Elementary eigenfunctions of Na¹⁰⁺ beside an antiproton at E = −2

An electron in ℝ³ has H = −½Δ − 11/r_A + 1/r_B in atomic units, with A and B fixed R apart. In ξ = (r_A+r_B)/R and η = (r_B−r_A)/R, some eigenfunctions are an exponential times a polynomial. At which distances does that happen for axial angular momentum 2 and energy −2? Which levels are these, and what bounds follow at other R?

Bounds are rounded outwards (lower ones down, upper ones up). Slacks come from the printed bounds.

Put p = R and ψ = (x+iy)²f(ξ)g(η), with AB along z. Then 2r_Ar_B(H + 2) acts on fg as X + Y, where
X = −(ξ²−1)∂² − 6ξ∂ + p²(ξ²−1) − 10pξ and Y = −(1−η²)∂² + 6η∂ + p²(1−η²) − 12pη,
the last coefficients being R times the charges' sum 10 and difference 12. A solution needs Xf = αf and Yg = −αg. With s = ξ − 1, X acts as follows on the powers of s that multiply e^(−ps):
1 → −4p − 4ps,
s → −6 − 6s − 2ps²,
s² → −16s + (4p − 14)s².
So it keeps polynomials of degree 2. In w = −η − 1, −Y has the same form, and keeps those of degree 3:
1 → −6p − 6pw,
w → −6 + (−2p − 6)w − 4pw²,
w² → −16w + (2p − 14)w² − 2pw³,
w³ → −30w² + (6p − 24)w³.

The leading minors of α minus the first tridiagonal matrix are
α + 4p,
α² + 4pα + 6α,
α³ + 20α² − 16p²α + 84α − 128p².
The leading minors of α minus the second tridiagonal matrix are
α + 6p,
α² + 8pα + 6α + 12p²,
α³ + 6pα² + 20α² − 4p²α + 36pα + 84α − 24p³ − 216p²,
α⁴ + 44α³ − 40p²α² + 564α² − 1008p²α + 2016α + 144p⁴ − 5184p².
Eliminating α, the two determinants share a root, for p ≠ 0, exactly when 2025p⁴ − 396p² − 18656 = 0. That has one positive root. The zeros of f on ξ > 1 and of g on |η| < 1 then say which level it is, by Sturm's theorem, and it is named after its united-atom limit.

p ≈ 1.770, R₀ in [1.7704, 1.7705], α ≈ −16.46: f ≈ (ξ+0.65)(ξ+0.04)e^(−pξ) has no node and g ≈ (η+2.92)(η−0.11)(η−0.68)e^(pη) has 2 nodes, so this is 5gδ.

By the virial theorem the product RE falls along a level as R grows. So (−2)R₀/R is a lower bound at every R < R₀, and an upper bound at every R > R₀. Here it is beside enclosures from long Laguerre and Legendre series with proved tails, the slack being its distance from their nearer end:
level | R | bound | enclosure | slack/(−E)
5gδ | 1.7 | E ≥ −2.083 | [−1.999, −1.998] | 4.2%
5gδ | 1.9 | E ≤ −1.863 | [−2.004, −2.003] | 7.0%